Two-electron density-matrix bounds for ScO₂, (7e, 10o)

The model geometry is C2v, with these bond lengths in Å: each Sc–O 1.76. Angle: O1–Sc–O2 128°. H is the Coulomb Hamiltonian of 7 electrons in the 10 natural orbitals of a ²B₂ CASSCF/cc-pVDZ solution, with 15 inner orbitals (8 a₁, 3 b₁, 4 b₂) kept full. This finite model is defined by its integrals in double precision, and its lower bounds say nothing about the continuum.

Orbitals (C2v labels; main atomic weights; outer means beyond the valence shells):
1 (b₂): σ(Sc–O); O 2p 78%, Sc 3d 19%
2 (a₂): π(Sc–O); O 2p 85%, Sc 3d 15%
3 (a₁): σ(Sc–O); O 2p 74%, Sc 3d 24%
4 (b₂): nonbonding; O 2p 98%
5 (a₁): σ*(Sc–O); Sc 3d 60%, O 2p 26%, non-valence 12%
6 (b₂): σ*(Sc–O); Sc 3d 64%, O 2p 15%, non-valence 18%
7 (a₂): π*(Sc–O); Sc 3d 75%, O 2p 15%, non-valence 10%
8 (a₁), 9 (b₁): outer
10 (a₁): outer O p

The determinant Φ with occupations |2221000000⟩ and unpaired spins up lies at −909.4351 hartree. E is H's lowest doublet eigenvalue, in millihartree (mEh) from there, and −E will be called the correlation energy. How closely does each positivity condition bound E, and what does it forbid?

Energy bounds are rounded outwards (lower ones down, upper ones up). The gaps and percentages that follow come from the printed numbers, and are rounded down where marked ≥.

⟨H⟩ is linear in the one- and two-electron density matrices (the moments), so its minimum under conditions that every state obeys is a lower bound, here certified in interval arithmetic. The minimizing moments are called the optimum. With annihilators a, occupations n = a†a and their total N, ⟨B†B⟩ ≥ 0 for any linear combination B of monomials aa (D), a†a† (Q) or a†a (G). For aaa (T1) or a†aa (T2), the three-electron terms cancel in ⟨B†B + BB†⟩ ≥ 0. T2′ is ⟨B†B + CC†⟩ ≥ 0, where C is of type a†aa and B adds single annihilators to it. The moments are averaged over the doublet (Ψ's below, too), and obey the sum rules ⟨S²⟩ = 3/4 and ⟨X(N − 7)⟩ = 0 for X = 1 or a†a. So the 7 electrons form 15/2 singlet and 27/2 triplet pairs, and the 13 holes 24 and 54. The 737 distinct moments fill blocks of these sizes.
operators | A₁ | A₂ | B₁ | B₂
D, Q, spin 0 | 20 | 11 | 10 | 14
D, Q, spin 1 | 10 | 11 | 10 | 14
G, spin 0 | 30 | 22 | 20 | 28
G, spin 1 | 30 | 22 | 20 | 28
T1, spin 1/2 | 88 | 78 | 77 | 87
T1, spin 3/2 | 26 | 30 | 34 | 30
T2, spin 1/2 | 268 | 236 | 232 | 264
T2, spin 3/2 | 114 | 108 | 111 | 117

H couples Φ by V = 184 mEh to a function with occupations |2211100000⟩ that lies Δ = 750 above it, so those two alone reach about Δ/2 − √(V² + Δ²/4) = −43. Full CI (3,488 ²B₂ functions) gives a state Ψ with the leading weights |2221000000⟩ 0.896, |2211100000⟩ 0.046, |2201200000⟩ 0.0091, |1212000100⟩ 0.0054, |1211110000⟩ 0.0054, |2111101000⟩ 0.0052 and occupations 1.973, 1.972, 1.896, 1.011, 0.083, 0.022, 0.016, 0.013, 0.013, 0.002. Ψ proves E ≤ −134.652 and is numerically exact, so a lower bound's gap to that is its own slack. Among cheaper upper bounds, CISD (150 functions) gives −124.1, CISDT (746 functions) gives −132.0 and CISDTQ (1,939 functions) gives −134.42, with excitations counted by orbital occupations.

In the ladder, Pauli caps each spin orbital at one electron. An eigenvalue is the least value of a condition's mean square over B with coefficients of norm 1, and the last column has those below −10⁻⁵ of the next two conditions, at each optimum.
conditions | E ≥ | gap | gap over −E | seconds | eigenvalues
D | −4496 | 4361.348 | 3239% | 0.1 | Q −2.5, G −8.7
D+Pauli | −2997 | 2862.348 | 2126% | 0.1 | Q −1.0, G −5.0
DQ | −897 | 762.348 | 566% | 0.2 | G −1.7, T1 −0.42
DG | −176.6 | 41.948 | 31% | 0.3 | Q −0.16, T1 −0.17
DQG | −152.95 | 18.298 | 14% | 0.3 | T1 −0.0097, T2 −0.015
DQG+T1 | −146.04 | 11.388 | 8.5% | 0.8 | T2 −0.0053, T2′ −0.0082
DQG+T2 | −141.50 | 6.848 | 5.1% | 6.7 | T1 −0.0032, T2′ −0.0045
DQG+T1+T2 | −140.10 | 5.448 | 4.0% | 7.6 | T2′ −0.0036
DQG+T1+T2′ | −136.211 | 1.559 | 1.2% | 8.3 | –

D alone lets orbital 4 [nonbonding] hold 3.33 electrons, and Pauli closes 34% of the D gap.

The D+Pauli optimum violates Q, for example on orbitals 1 [σ(Sc–O)] and 4 [nonbonding]. For B = a†₁↑a†₄↑, B†B = (1−n₁↑)(1−n₄↑) = 1 − n₁↑ − n₄↑ + n₁↑n₄↑ has the mean 0.005 in Ψ, but −0.677 in that optimum. In all, Q closes 73% of the D+Pauli gap. Imposing this inequality alone gives E ≥ −2806, or 9.1% of the gain from Q. All of Q on these 2 orbitals gives E ≥ −2714, or 13% of that gain.

The DQ optimum violates G, for example on orbital 4 [nonbonding]. For B = a†₄↑a₄↓, B†B = (1−n₄↑)n₄↓ = n₄↓ − n₄↑n₄↓ has the mean 0.489 in Ψ, but −0.593 in that optimum. In all, G closes 98% of the DQ gap. Imposing this inequality alone gives E ≥ −893, or 0.5% of the gain from G.

The DG optimum violates Q, for example on orbitals 3 [σ(Sc–O)] and 4 [nonbonding]. Take B₁ = a†₃↑a†₃↓ and B₂ = a†₄↑a†₄↓.
rounded mean of | Ψ | DG
B₁†B₁ = (1−n₃↑)(1−n₃↓) = 1 − n₃↑ − n₃↓ + n₃↑n₃↓ | 0.015 | 0.031
B₂†B₂ = (1−n₄↑)(1−n₄↓) = 1 − n₄↑ − n₄↓ + n₄↑n₄↓ | 0.006 | 0.025
B₁†B₂ = a₃↓a₃↑a†₄↑a†₄↓ = a†₄↑a†₄↓a₃↓a₃↑ | −0.001 | −0.158
In the last column the cross term's size exceeds the Cauchy–Schwarz limit √(0.031×0.025) = 0.028. For B = B₁ + B₂, ⟨B†B⟩ = 0.031 + 0.025 − 2×0.158 = −0.260, against 0.019 in Ψ. In all, Q closes 56% of the DG gap. Imposing this 2×2 block alone gives E ≥ −174.6, or 8.5% of the gain from Q. All of Q on these 2 orbitals gives E ≥ −166.2, or 44% of that gain.

The DQG optimum violates T1, for example on orbitals 3 [σ(Sc–O)], 4 [nonbonding] and 5 [σ*(Sc–O)]. For B = a₅↑a₄↑a₃↑ (braces are anticommutators), {B†, B} = n₃↑n₄↑n₅↑ + (1−n₃↑)(1−n₄↑)(1−n₅↑) = 1 − n₃↑ − n₄↑ − n₅↑ + n₃↑n₄↑ + n₃↑n₅↑ + n₄↑n₅↑ has the mean 0.001 in Ψ, but −0.005 in that optimum. In all, T1 closes 38% of the DQG gap. Imposing this inequality alone gives E ≥ −152.64, or 4.5% of the gain from T1. All of T1 on these 3 orbitals gives E ≥ −152.08, or 13% of that gain.

The DQG optimum violates T2, for example on orbitals 4 [nonbonding] and 5 [σ*(Sc–O)]. For B = a†₅↓a₅↑a₄↑, {B†, B} = n₄↑n₅↑(1−n₅↓) + (1−n₄↑)(1−n₅↑)n₅↓ = n₅↓ + n₄↑n₅↑ − n₄↑n₅↓ − n₅↑n₅↓ has the mean 0.014 in Ψ, but −0.003 in that optimum. In all, T2 closes 63% of the DQG gap. Imposing this inequality alone gives E ≥ −152.92, or 0.3% of the gain from T2. All of T2 on these 2 orbitals gives E ≥ −152.92, or 0.3% of that gain.

The DQG+T1 optimum violates T2, for example on orbitals 3 [σ(Sc–O)], 4 [nonbonding] and 5 [σ*(Sc–O)]. Take B₁ = a†₅↓a₄↑a₃↑, B₂ = a†₃↓a₅↑a₄↑, B₃ = a†₃↓a₄↑a₃↑ and B₄ = a†₅↓a₅↑a₄↑.
rounded mean of | Ψ | DQG+T1
{B₁†, B₁} = n₃↑n₄↑(1−n₅↓) + (1−n₃↑)(1−n₄↑)n₅↓ = n₅↓ + n₃↑n₄↑ − n₃↑n₅↓ − n₄↑n₅↓ | 0.4654 | 0.4652
{B₂†, B₂} = (1−n₃↓)n₄↑n₅↑ + n₃↓(1−n₄↑)(1−n₅↑) | 0.4624 | 0.4627
{B₃†, B₃} = n₃↑(1−n₃↓)n₄↑ + (1−n₃↑)n₃↓(1−n₄↑) | 0.0226 | 0.0207
{B₄†, B₄} = n₄↑n₅↑(1−n₅↓) + (1−n₄↑)(1−n₅↑)n₅↓ | 0.0144 | 0.0092
{B₁†, B₂} = [n₄↑ + (1−n₄↑)]a†₃↑a†₃↓a₅↓a₅↑ = a†₃↑a†₃↓a₅↓a₅↑ | −0.0916 | −0.1032
{B₁†, B₃} = −[n₃↑n₄↑ − (1−n₃↑)(1−n₄↑)]a†₃↓a₅↓ = (1 − n₃↑ − n₄↑)a†₃↓a₅↓ | 0.0490 | 0.0523
{B₁†, B₄} = −[n₄↑(1−n₅↓) − (1−n₄↑)n₅↓]a†₃↑a₅↑ = −(n₄↑ − n₅↓)a†₃↑a₅↑ | −0.0451 | −0.0429
{B₂†, B₃} = −[(1−n₃↓)n₄↑ − n₃↓(1−n₄↑)]a†₅↑a₃↑ = (n₃↓ − n₄↑)a†₅↑a₃↑ | −0.0502 | −0.0537
{B₂†, B₄} = −[n₄↑n₅↑ − (1−n₄↑)(1−n₅↑)]a†₅↓a₃↓ = (1 − n₄↑ − n₅↑)a†₅↓a₃↓ | 0.0439 | 0.0414
{B₃†, B₄} = −[n₄↑ + (1−n₄↑)]a†₃↑a†₅↓a₅↑a₃↓ = −a†₃↑a†₅↓a₅↑a₃↓ | −0.0018 | −0.0001
For B = B₁ − B₂ − 4B₃ + 7B₄, the last column gives ⟨B†B + BB†⟩ = 0.4652 + 0.4627 + 16×0.0207 + 49×0.0092 + 2×0.1032 − 8×0.0523 − 14×0.0429 − 8×0.0537 − 14×0.0414 + 56×0.0001 = −0.1063, against 0.2394 in Ψ. In all, T2 closes 52% of the DQG+T1 gap. Imposing this 4×4 block alone gives E ≥ −145.97, or 1.2% of the gain from T2. All of T2 on these 3 orbitals gives E ≥ −145.97, or 1.2% of that gain.

T2′ closes 71% of the DQG+T1+T2 gap. Its eigenvalue −0.0036 at that optimum belongs to B = 0.85 a₅↑ + 0.27 a₁₀↑ + 0.20 a†₃↓a₄↓a₄↑ − 0.16 a†₄↓a₄↑a₃↓ − 0.13 n₄↑a₃↑ + …

The optima's moments, here and above, are uncertified. In this selection, n with no arrow counts both spins, and S is an orbital's spin.
rounded mean of | Ψ | DQG+T1+T2′ | DQG+T1 | DQG | DQ
n₁ | 1.973 | 1.972 | 1.968 | 1.967 | 1.225
n₂ | 1.972 | 1.970 | 1.968 | 1.968 | 1.001
n₃ | 1.896 | 1.894 | 1.890 | 1.877 | 1.345
n₄ | 1.011 | 1.011 | 1.009 | 1.021 | 1.094
n₅ | 0.083 | 0.084 | 0.084 | 0.080 | 0.520
n₆ | 0.022 | 0.023 | 0.026 | 0.028 | 0.313
n₇ | 0.016 | 0.017 | 0.020 | 0.022 | 0.713
n₈ | 0.013 | 0.013 | 0.015 | 0.016 | 0.308
n₉ | 0.013 | 0.013 | 0.016 | 0.017 | 0.443
n₁₀ | 0.002 | 0.002 | 0.004 | 0.003 | 0.040
a†₅↑a†₅↓a₃↓a₃↑ | −0.092 | −0.092 | −0.103 | −0.114 | 0.064
a†₇↑a†₇↓a₂↓a₂↑ | −0.046 | −0.047 | −0.056 | −0.063 | −0.008
a†₆↑a†₆↓a₁↓a₁↑ | −0.038 | −0.040 | −0.048 | −0.055 | −0.053
S₄·S₅ | −0.026 | −0.028 | −0.030 | −0.036 | 0.003
S₃·S₄ | −0.021 | −0.019 | −0.018 | −0.019 | 0.090

So −136.211 ≤ E ≤ −134.652. CISD provably holds at least 124.1/152.95 ≥ 81.1% of the correlation energy by DQG, and 124.1/136.211 ≥ 91.1% by DQG+T1+T2′.